Ising tetrahedron of four spins with a mode that stretches one bond and shortens another

With Pauli matrices X, Y, Z, and no cut-off on the quanta, whose energy is the unit,
H = h + a†a + gV(a + a†), g = 0.4,
h = X₁ + X₂ + X₃ + X₄ + 0.25(Z₁Z₂ + Z₁Z₃ + Z₁Z₄ + Z₂Z₃ + Z₂Z₄ + Z₃Z₄),
V = Z₂Z₄ − Z₃Z₄.
Enclose the lowest energy E.

Bounds are rounded outwards (lower ones down, upper ones up). Gaps come from the printed numbers.

h has the lowest level −4.07458. With |A|² = A†A, dropping |a + gV|² leaves h − 0.16V² ≥ −4.449, where
V² = 2 − 2Z₂Z₃.
The bound ignores the commutators
C = [h, V] = −2i(Y₂Z₄ + Z₂Y₄ − Y₃Z₄ − Z₃Y₄),
D = [V, C] = −4(X₂ + X₃) − 8X₄ + 8Z₂Z₃X₄,
C†C = 16 − 8(Y₂Y₃ + Z₂Z₃ − X₂X₄ − X₃X₄).

Eigenstates have ⟨[H, Va]⟩ = ⟨(C − V)a − gV²⟩ = 0. Adding cg times this and its adjoint turns the square into |a + g(1 − c)V − gcC|², and leaves h − g²[(1 + c²)V² − c(1 − c)D + c²C†C]. Its lowest level, a lower bound on E for any c, is at least −4.329 at c = 0.05, −4.252 at 0.1, −4.216 at 0.15, −4.221 at 0.2 and −4.268 at 0.25 (near the best of eleven values tried, 10 ms in all). For c = 0.15 the operator is
h − 0.1636V² + 0.0204D − 0.0036C†C = −0.3848 + X₁ + 0.9184(X₂ + X₃) + 0.8368X₄ + 0.25(Z₁Z₂ + Z₁Z₃ + Z₁Z₄ + Z₂Z₄ + Z₃Z₄) + 0.0288(Y₂Y₃ − X₂X₄ − X₃X₄) + 0.606Z₂Z₃ + 0.1632Z₂Z₃X₄.

The adiabatic bound works with the coordinate q = (a + a†)/2 instead. The zero-point energy of an oscillator of frequency κ gives a†a ≥ (1 − κ²)q² − (1 − κ)/2, and what is left can be minimized at each q. The lowest level of h + 0.8qV is concave in q, so it lies above its chords, and its slope is at most 1.6 in size. At q = 0, ±0.2, …, ±1 it is at least −4.075, −4.09, −4.134, −4.207, −4.308, −4.435. With κ = 0.7 the worst piece is −2.835 − 1.6q + 0.51q² − 0.15, at q ≈ 1.569, so E ≥ −4.240. A finer and wider grid gives −4.178 at κ = 0.8, and a coherent state at q = 0 gives E ≤ −4.074.

Ritz gives −4.1474 with 1 quantum, −4.15454 with 2 and −4.1554340 with 4. From below, E ≥ x if every 16×16 pivot Fₙ = h + n − x − (n + 1)g²VFₙ₊₁⁻¹V is positive, where a completed square shows Fₙ ≥ n/2 for large n. With that and Ritz at 16 quanta, E is in [−4.1554402, −4.1554401] (50 ms). Relative to the shift from h's level (≈ 0.0809) the gaps are 363% (square), 75% (commutator) and 28% (adiabatic).

uncertified means | h | V² | D | C†C
lowest level at c = 0 | −4.05 | 2.49 | 17.58 | 31.18
at c = 0.15 | −4.07 | 2.36 | 17.16 | 31.35
Ritz state, with ⟨a†a⟩ ≈ 0.027 | −4.00 | 2.29 | 16.21 | 31.48

As g varies, with the lower bounds on the left:
g | square | commutator (c) | adiabatic (κ) | E | coherent state
0.1 | −4.097 | −4.083 (0.15) | −4.083 (0.985) | [−4.080, −4.079] | −4.074
0.2 | −4.164 | −4.109 (0.15) | −4.100 (0.95) | [−4.094, −4.093] | −4.074
0.3 | −4.279 | −4.152 (0.15) | −4.135 (0.88) | [−4.118, −4.117] | −4.074
0.4 | −4.449 | −4.216 (0.15) | −4.178 (0.8) | [−4.156, −4.155] | −4.074
0.6 | −4.982 | −4.417 (0.15) | −4.357 (0.45) | [−4.291, −4.290] | −4.074
0.8 | −5.828 | −4.756 (0.15) | −4.927 (0.15) | [−4.648, −4.647] | −4.459